Delsarte–Yudin bounds for 108 particles on the sphere S² with the long-range repulsion −r^(3/2)

N = 108 classical particles lie on the unit sphere in ℝ³, and r is the chord between two. The energy E sums −r^(3/2) over all 5778 pairs, and E₀ is its minimum.

Bounds are rounded outwards (lower ones down, upper ones up). Gaps come from the printed bounds.

With t = x·y = 1 − r²/2, a pair has f(t) = −(2 − 2t)^(3/4). The zonal polynomials of S² are P₁ = t, P₂ = (3t² − 1)/2, P₃ = (5t³ − 3t)/2, P₄ = (35t⁴ − 30t² + 3)/8, P₅ = (63t⁵ − 70t³ + 15t)/8, P₆ = (231t⁶ − 315t⁴ + 105t² − 5)/16, … By the addition theorem, each structure factor S_k = 1 + (1/54) Σ_pairs P_k(t) is a sum of squares. For h = Σ c_k P_k,
E = 5832 c₀ − 54 h(1) + Σ_pairs (f − h) + 54 Σ_(k≥1) c_k S_k,
so E₀ ≥ 5832 c₀ − 54 h(1) if h ≤ f and c₁, c₂, … ≥ 0.

Where should h touch f? The uniform moments are ⟨t^j⟩ = 0, 1/3, 0, 1/5, 0, 1/7, 0, 1/9, 0, … If S₁ to S_m vanished, a particle's 107 partners would have Σ t^j = 108⟨t^j⟩ − 1 = −1, 35, −1, 103/5, −1, 101/7, −1, 11, −1, … up to j = m. Rule m, the Gauss or Radau quadrature for these sums, puts w partners at each root t of a polynomial. As f's derivatives are nonnegative, its Hermite interpolant there is an h ≤ f. Each has c_k ≥ 0, and proves E₀ ≥ 54 Σ w f. The last column is the rule's own 1 + Σ w P_(m+1)(t), which no real configuration can make negative. The table skips some m, and its entries are calculated from the unrounded t and w.
m | polynomial | t (w) | f(t) | lower bound | S_(m+1)
1 | 107t + 1 | −0.009 (107) | −1.694 | −9786 | −52
2 | (t + 1)(53t − 17) | −1 (26.74), 0.321 (80.26) | −2.828, −1.258 | −9539 | −58
3 | 52t² + t − 17 | −0.581 (53.47), 0.562 (53.53) | −2.372, −0.9051 | −9464.9 | −40
4 | (t + 1)(85t² − 32t − 17) | −1 (11.88), −0.297 (54.8), 0.673 (40.32) | −2.828, −2.044, −0.7265 | −9444.7 | −43
5 | 165t³ + 5t² − 97t − 1 | −0.777 (29.69), −0.010 (47.51), 0.757 (29.8) | −2.588, −1.695, −0.5822 | −9434.70 | −33
7 | 805t⁴ + 35t³ − 675t² − 15t + 66 | −0.863 (18.57), −0.347 (34.82), 0.325 (34.84), 0.842 (18.77) | −2.682, −2.103, −1.252, −0.4222 | −9428.15 | −28
12 | degree 7 | −1 (2.17), −0.856 (12.7), −0.546 (20.23), −0.132 (23.75), 0.304 (22.59), 0.677 (17.02), 0.916 (8.54) | −2.828, −2.675, −2.332, −1.846, −1.281, −0.7202, −0.2617 | −9425.347 | −21
17 | degree 9 | −0.970 (4.15), −0.845 (9.24), …, 0.549 (14.1), 0.778 (10.51), 0.933 (6.07) | −2.796, −2.662, …, −0.9262, −0.5439, −0.2227 | −9425.1384 | −6.5
18 | degree 10 | −1 (0.96), −0.935 (5.8), …, 0.559 (13.55), 0.781 (10.26), 0.933 (6.02) | −2.828, −2.760, …, −0.9106, −0.5387, −0.2219 | −9425.1366 | 2.5
At m = 19, the rule has a root outside (−1, 1). Rule 18 has S₂₀ = 23, S₂₁ = −3.1, S₂₂ = −7.2, S₂₃ = 0.70, S₂₄ = −0.73.

For an explicit h of degree 5, round the nodes to −0.8, −0.8, 0, 0, 0.8, 0.8 (doubled where h is tangent). Calculated unrounded and shown to 5 decimals, f's divided differences are
order 0: −2.61353, −2.61353, −1.68179, −1.68179, −0.50297, −0.50297
order 1: 1.08897, 1.16467, 1.26134, 1.47352, 1.88615
order 2: 0.09462, 0.12085, 0.26522, 0.51578
order 3: 0.03278, 0.09024, 0.3132
order 4: 0.03591, 0.13935
order 5: 0.06465
h = −2.61353 + 1.08897(t + 0.8) + 0.09462(t + 0.8)² + 0.03278(t + 0.8)²t + 0.03591(t + 0.8)²t² + 0.06465(t + 0.8)²t²(t − 0.8)
= −1.68179 + 1.26134t + 0.13695t² + 0.04886t³ + 0.08763t⁴ + 0.06465t⁵
= −1.61862 + 1.31837 P₁ + 0.14138 P₂ + 0.04828 P₃ + 0.02003 P₄ + 0.00821 P₅.
Here f − h = (t + 0.8)²t²(t − 0.8)² f⁽⁶⁾(ξ)/720 ≥ 0, h(1) = −0.0824 and E₀ ≥ −9436.

Rule 18 violates S₂₁ ≥ 0. Linear programs go further, with h ≤ f proved in interval arithmetic.
degree | k > 18 held at S_k ≈ 0 | nearest shells t (w) with w ≥ 0.01, uncertified | lower bound | next S_k ≤ −0.002 (k ≤ 46) | seconds
21 | 21 | 0.559 (13.53), 0.781 (10.25), 0.933 (6.02) | −9425.1366 | S₂₂ = −10 | 0.06
22 | 21, 22 | 0.561 (13.37), 0.781 (10.21), 0.933 (6.01) | −9425.1364 | S₂₃ = −9.5 | 0.06
23 | 21, 22, 23 | 0.565 (13.1), 0.782 (10.14), 0.933 (6) | −9425.1361 | S₂₄ = −12 | 0.07
24 | 21, 22, 23, 24 | 0.571 (12.4), 0.783 (10.03), 0.933 (5.99) | −9425.13572 | S₂₅ = −12 | 0.07
46 | 21, 22, 23, 24, 25, 26, 27, 28, 29, 30, 31, 32, 35, 36, 37, 41, 42, 43, 44, 45 | 0.744 (5.56), 0.806 (5.52), 0.934 (5.86) | −9425.13356 | – | 0.2

The best of 234 numerical descents has, numerically, the point group D3, 18 kinds of site and the Delaunay coordinations 5 (×12), 6 (×96), with t from −0.997 to 0.942. Its verified energy gives −9425.13356 ≤ E₀ ≤ −9425.12586. Random positions average −9338.66, so the correlation energy (the amount that the upper bound saves) is 86.47. Relative to the correlation energy, the gap is 417% at degree 1, 132% at 2, 46% at 3, 23% at 4, 11% at 5, 3.5% at 7, 0.26% at 12, 0.015% at 17, 0.012% at 18, 0.012% at 21, 0.012% at 22, 0.012% at 23, 0.011% at 24 and 0.0089% at 46.

Of the remaining gap of 0.00770, Σ (f − h) supplies 35.7% (all shares are uncertified, and from unrounded values). Here the trial's pairs are assigned to the relaxed optimum's nearest shell in t, for the first 7 of 20:
r | partners, relaxed | partners, trial | share of gap
0.364 | 5.86 | 5.89 | 31.7%
0.623 | 5.52 | 5.28 | 3.2%
0.716 | 5.56 | 6.11 | 0.5%
0.931 | 10.0 | 9.83 | 0.3%
1.043 | 5.04 | 5.33 | under 0.1%
1.188 | 5.13 | 4.67 | under 0.1%
1.230 | 8.18 | 8.61 | under 0.1%
The S_k supply 64.3%, with 24.6% from those that the next table leaves out. Forbidding P_k at degree 46 adds the last column to the relative gap. A 0 means zero within the solvers' tolerance.
k | c_k | relaxed S_k | trial S_k | share of gap | loss
1 | 1.32 | 0 | 0 | 0% | 5500%
2 | 0.146 | 0 | 8.0×10⁻⁹ | under 0.1% | 329%
14 | 0.000293 | 0 | 0.034 | 7.0% | 0.11%
15 | 0.000162 | 0 | 0.11 | 12.8% | 0.058%
16 | 7.95×10⁻⁵ | 0 | 0.052 | 2.9% | 0.026%
17 | 3.22×10⁻⁵ | 0 | 0.027 | 0.6% | 0.0085%
18 | 8.44×10⁻⁶ | 0 | 2.6 | 15.5% | 0.00012%
19 | 0 | 12 | 8.9 | 0% | 0
20 | 0 | 4.8 | 2.8 | 0% | 0
21 | 4.03×10⁻⁶ | 0 | 0.32 | 0.9% | 0.0013%

No slack term can exceed the gap, so a ground state has every r ≥ 0.13 (by interval bounds on the last f − h; the trial's least is 0.339) and S₁ ≤ 0.00770/(54c₁) ≤ 0.00011, or |Σx| ≤ 0.11.